An atom without the Pauli principle: 12 bosons around a charge 24

In atomic units and in the continuum, twelve bosons of unit mass around a fixed charge 24 have H = Σ (pᵢ²/2 − 24/rᵢ) + Σ 1/rᵢⱼ, with 66 pairs. Bound the lowest energy E.

Final and intermediate bounds are rounded outwards (lower ones down, upper ones up), with their coefficients rounded in the safe direction. Gaps and percentages come from the printed numbers.

1. No repulsion. All 12 can be in 1s, so E ≥ −12·24²/2 = −3456.

2. Pair projections. Let Pᵢ project particle i on e^(−24r), outside which its energy is at least −72. Two particles in e^(−24r) have ⟨r₁₂⟩ = 35/384, so by Cauchy–Schwarz 1/rᵢⱼ ≥ (384/35)PᵢPⱼ. With n = Σ Pᵢ,
H ≥ −864 − 216n + (192/35)n(n − 1).
Raising n lowers this while n < 315/16, so the worst n is 12: E ≥ −864 − 2592 + 25344/35 = −95616/35 ≥ −2732.

3. Hulthén screening. With v = δ/(e^(δr) − 1), 12 bosons in the potential −24v have at least S = −6(24 − δ/2)² = −3456 + 144δ − 3δ²/2. A cloud with potential Q(1/r − v) turns p²/2 − 24/r into Q/24 of the screened operator plus 1 − Q/24 of the bare one, and each is filled separately. The kernel w = 1/r − v has a positive Fourier transform (Mathieu's inequality), and w(0) = δ/2. So the w-energy of 12 unit charges and a central −Q, self-energies included, isn't negative: Σ 1/rᵢⱼ ≥ QΣ w(rᵢ) − (12 + Q²)δ/4. Here and below, the rows show the best Q from a scan of integers, and a few others.
Q = 6: E ≥ (1/4)S − (3/4)·3456 − (12/4 + 36/4)δ ≥ −3456 + 24δ − 0.375δ², at least −3072 for δ = 32.
Q = 8: E ≥ (1/3)S − (2/3)·3456 − (12/4 + 64/4)δ ≥ −3456 + 29δ − 0.5δ², at least −3036 for δ = 29.
Q = 12: E ≥ (1/2)S − (1/2)·3456 − (12/4 + 144/4)δ ≥ −3456 + 33δ − 0.75δ², at least −3093 for δ = 22.

4. Onsager's inequality with a fitted potential. The kernel (1 − e^(−μr))/r < 1/r is positive definite, and completing its square about a potential u(r)/r with u(0) = 0 gives Σ 1/rᵢⱼ ≥ Σ u(rᵢ)/rᵢ − ½∫(u′² + u″²/μ²)dr − 6μ. Choose a positive orbital φ with the cusp 24, and read off the Φ = u/r that makes it the ground state of p²/2 − 24/r + Φ. The rows are at and near φ's optimized power.
For φ = y^0.3·e^(−20.1r) with y = 1/(1 + 13r), the level is −202.005 and Φ = 129.09y + 32.955y². Then u′ = 96.135y² + 65.91y³, u″ = −13(192.27y³ + 197.73y⁴) and dr = −dy/(13y²), so
∫u′² = (96.135²/3 + 96.135·32.955 + 0.8·32.955²)/13 ≤ 547.6, ∫u″² = 13·(0.8·96.135² + 4·96.135·32.955 + 36·32.955²/7) ≤ 333500,
and μ = 40 gives E ≥ −12·202.005 − 547.6/2 − 333500/(2·40²) − 240 ≥ −3043.
For φ = y^0.7·e^(−18.4r) with y = 1/(1 + 8r), the level is −169.28 and Φ = 147.84y + 38.08y². Then u′ = 109.76y² + 76.16y³, u″ = −8(219.52y³ + 228.48y⁴) and dr = −dy/(8y²), so
∫u′² = (109.76²/3 + 109.76·38.08 + 0.8·38.08²)/8 ≤ 1170, ∫u″² = 8·(0.8·109.76² + 4·109.76·38.08 + 36·38.08²/7) ≤ 270600,
and μ = 36 gives E ≥ −12·169.28 − 1170/2 − 270600/(2·36²) − 216 ≥ −2937.
For φ = y·e^(−18r) with y = 1/(1 + 6r), the level is −162 and Φ = 144y + 36y². Then u′ = 108y² + 72y³, u″ = −6(216y³ + 216y⁴) and dr = −dy/(6y²), so
∫u′² = (108²/3 + 108·36 + 0.8·36²)/6 ≤ 1469, ∫u″² = 6·(0.8·108² + 4·108·36 + 36·36²/7) ≤ 189300,
and μ = 30 gives E ≥ −12·162 − 1469/2 − 189300/(2·30²) − 180 ≥ −2964.

5. A trial state. All 12 in e^(−ζr), where ⟨1/r₁₂⟩ = 5ζ/8, have ⟨H⟩ = 6ζ² − 288ζ + 165ζ/4. At ζ = 329/16, E ≤ −12·(329/16)²/2 ≤ −2536.

Result: −2732 ≤ E ≤ −2536. Relative to the trial energy's rise above step 1, 920, the gaps are 21.3% (pair projections), 54.3% (Onsager, Hulthén cloud) and 43.6% (Onsager, fitted orbital). The best product state has −2547 (uncertified), 185 above the lower bound and 11 below the upper. For the power 0.7, the terms in μ come to about 320, or 79.8% of that bound's gap of 401.

Second case. Twelve bosons of unit mass around a fixed charge 36 have H = Σ (pᵢ²/2 − 36/rᵢ) + Σ 1/rᵢⱼ, with 66 pairs.

1. No repulsion. All 12 can be in 1s, so E ≥ −12·36²/2 = −7776.

2. Pair projections. Let Pᵢ project particle i on e^(−36r), outside which its energy is at least −162. Two particles in e^(−36r) have ⟨r₁₂⟩ = 35/576, so by Cauchy–Schwarz 1/rᵢⱼ ≥ (576/35)PᵢPⱼ. With n = Σ Pᵢ,
H ≥ −1944 − 486n + (288/35)n(n − 1).
Raising n lowers this while n < 945/32, so the worst n is 12: E ≥ −1944 − 5832 + 38016/35 = −234144/35 ≥ −6690.

3. Hulthén screening. With v = δ/(e^(δr) − 1), 12 bosons in the potential −36v have at least S = −6(36 − δ/2)² = −7776 + 216δ − 3δ²/2.
Q = 6: E ≥ (1/6)S − (5/6)·7776 − (12/4 + 36/4)δ ≥ −7776 + 24δ − 0.25δ², at least −7200 for δ = 48.
Q = 8: E ≥ (2/9)S − (7/9)·7776 − (12/4 + 64/4)δ ≥ −7776 + 29δ − 0.3334δ², at least −7146 for δ = 43.
Q = 12: E ≥ (1/3)S − (2/3)·7776 − (12/4 + 144/4)δ ≥ −7776 + 33δ − 0.5δ², at least −7232 for δ = 33.

4. Onsager's inequality with a fitted potential. The kernel (1 − e^(−μr))/r < 1/r is positive definite, and completing its square about a potential u(r)/r with u(0) = 0 gives Σ 1/rᵢⱼ ≥ Σ u(rᵢ)/rᵢ − ½∫(u′² + u″²/μ²)dr − 6μ.
For φ = y^0.2·e^(−32r) with y = 1/(1 + 20r), the level is −512 and Φ = 208y + 48y². Then u′ = 160y² + 96y³, u″ = −20(320y³ + 288y⁴) and dr = −dy/(20y²), so
∫u′² = (160²/3 + 160·48 + 0.8·48²)/20 ≤ 902.9, ∫u″² = 20·(0.8·160² + 4·160·48 + 36·48²/7) ≤ 1261000,
and μ = 60 gives E ≥ −12·512 − 902.9/2 − 1261000/(2·60²) − 360 ≥ −7131.
For φ = y^0.43·e^(−30.41r) with y = 1/(1 + 13r), the level is −462.38405 and Φ = 242.6619y + 51.95905y². Then u′ = 190.70285y² + 103.9181y³, u″ = −13(381.4057y³ + 311.7543y⁴) and dr = −dy/(13y²), so
∫u′² = (190.70285²/3 + 190.70285·51.95905 + 0.8·51.95905²)/13 ≤ 1861, ∫u″² = 13·(0.8·190.70285² + 4·190.70285·51.95905 + 36·51.95905²/7) ≤ 1074000,
and μ = 60 gives E ≥ −12·462.38405 − 1861/2 − 1074000/(2·60²) − 360 ≥ −6989.
For φ = y^0.9·e^(−29.7r) with y = 1/(1 + 7r), the level is −441.045 and Φ = 231.21y + 41.895y². Then u′ = 189.315y² + 83.79y³, u″ = −7(378.63y³ + 251.37y⁴) and dr = −dy/(7y²), so
∫u′² = (189.315²/3 + 189.315·41.895 + 0.8·41.895²)/7 ≤ 3041, ∫u″² = 7·(0.8·189.315² + 4·189.315·41.895 + 36·41.895²/7) ≤ 486000,
and μ = 40 gives E ≥ −12·441.045 − 3041/2 − 486000/(2·40²) − 240 ≥ −7205.

5. A trial state. All 12 in e^(−ζr), where ⟨1/r₁₂⟩ = 5ζ/8, have ⟨H⟩ = 6ζ² − 432ζ + 165ζ/4. At ζ = 521/16, E ≤ −12·(521/16)²/2 ≤ −6361.

Result: −6690 ≤ E ≤ −6361. Relative to the trial energy's rise above step 1, 1415, the gaps are 23.3% (pair projections), 55.5% (Onsager, Hulthén cloud) and 44.4% (Onsager, fitted orbital). The best product state has −6372 (uncertified). For the power 0.43, the terms in μ come to about 509, or 81.1% of that bound's gap of 628.

Third case. Twelve bosons of unit mass around a fixed charge 72 have H = Σ (pᵢ²/2 − 72/rᵢ) + Σ 1/rᵢⱼ, with 66 pairs.

1. No repulsion. All 12 can be in 1s, so E ≥ −12·72²/2 = −31104.

2. Pair projections. Let Pᵢ project particle i on e^(−72r), outside which its energy is at least −648. Two particles in e^(−72r) have ⟨r₁₂⟩ = 35/1152, so by Cauchy–Schwarz 1/rᵢⱼ ≥ (1152/35)PᵢPⱼ. With n = Σ Pᵢ,
H ≥ −7776 − 1944n + (576/35)n(n − 1).
Raising n lowers this while n < 945/16, so the worst n is 12: E ≥ −7776 − 23328 + 76032/35 ≥ −28932.

3. Hulthén screening. With v = δ/(e^(δr) − 1), 12 bosons in the potential −72v have at least S = −6(72 − δ/2)² = −31104 + 432δ − 3δ²/2.
Q = 6: E ≥ (1/12)S − (11/12)·31104 − (12/4 + 36/4)δ ≥ −31104 + 24δ − 0.125δ², at least −29952 for δ = 96.
Q = 8: E ≥ (1/9)S − (8/9)·31104 − (12/4 + 64/4)δ ≥ −31104 + 29δ − 0.1667δ², at least −29843 for δ = 87.
Q = 12: E ≥ (1/6)S − (5/6)·31104 − (12/4 + 144/4)δ ≥ −31104 + 33δ − 0.25δ², at least −30015 for δ = 66.

4. Onsager's inequality with a fitted potential. The kernel (1 − e^(−μr))/r < 1/r is positive definite, and completing its square about a potential u(r)/r with u(0) = 0 gives Σ 1/rᵢⱼ ≥ Σ u(rᵢ)/rᵢ − ½∫(u′² + u″²/μ²)dr − 6μ.
For φ = y^0.1·e^(−68r) with y = 1/(1 + 40r), the level is −2312 and Φ = 432y + 88y². Then u′ = 344y² + 176y³, u″ = −40(688y³ + 528y⁴) and dr = −dy/(40y²), so
∫u′² = (344²/3 + 344·88 + 0.8·88²)/40 ≤ 1898, ∫u″² = 40·(0.8·344² + 4·344·88 + 36·88²/7) ≤ 10230000,
and μ = 120 gives E ≥ −12·2312 − 1898/2 − 10230000/(2·120²) − 720 ≥ −29769.
For φ = y^0.2·e^(−66.6r) with y = 1/(1 + 27r), the level is −2217.78 and Φ = 505.44y + 87.48y². Then u′ = 417.96y² + 174.96y³, u″ = −27(835.92y³ + 524.88y⁴) and dr = −dy/(27y²), so
∫u′² = (417.96²/3 + 417.96·87.48 + 0.8·87.48²)/27 ≤ 3738, ∫u″² = 27·(0.8·417.96² + 4·417.96·87.48 + 36·87.48²/7) ≤ 8785000,
and μ = 110 gives E ≥ −12·2217.78 − 3738/2 − 8785000/(2·110²) − 660 ≥ −29506.
For φ = y^0.4·e^(−66.4r) with y = 1/(1 + 14r), the level is −2204.48 and Φ = 450.24y + 54.88y². Then u′ = 395.36y² + 109.76y³, u″ = −14(790.72y³ + 329.28y⁴) and dr = −dy/(14y²), so
∫u′² = (395.36²/3 + 395.36·54.88 + 0.8·54.88²)/14 ≤ 5444, ∫u″² = 14·(0.8·395.36² + 4·395.36·54.88 + 36·54.88²/7) ≤ 3183000,
and μ = 80 gives E ≥ −12·2204.48 − 5444/2 − 3183000/(2·80²) − 480 ≥ −29905.

5. A trial state. All 12 in e^(−ζr), where ⟨1/r₁₂⟩ = 5ζ/8, have ⟨H⟩ = 6ζ² − 864ζ + 165ζ/4. At ζ = 1097/16, E ≤ −12·(1097/16)²/2 ≤ −28204.

Result: −28932 ≤ E ≤ −28204. Relative to the trial energy's rise above step 1, 2900, the gaps are 25.1% (pair projections), 56.5% (Onsager, Hulthén cloud) and 44.9% (Onsager, fitted orbital). The best product state has −28215 (uncertified). For the power 0.2, the terms in μ come to about 1023, or 78.6% of that bound's gap of 1302.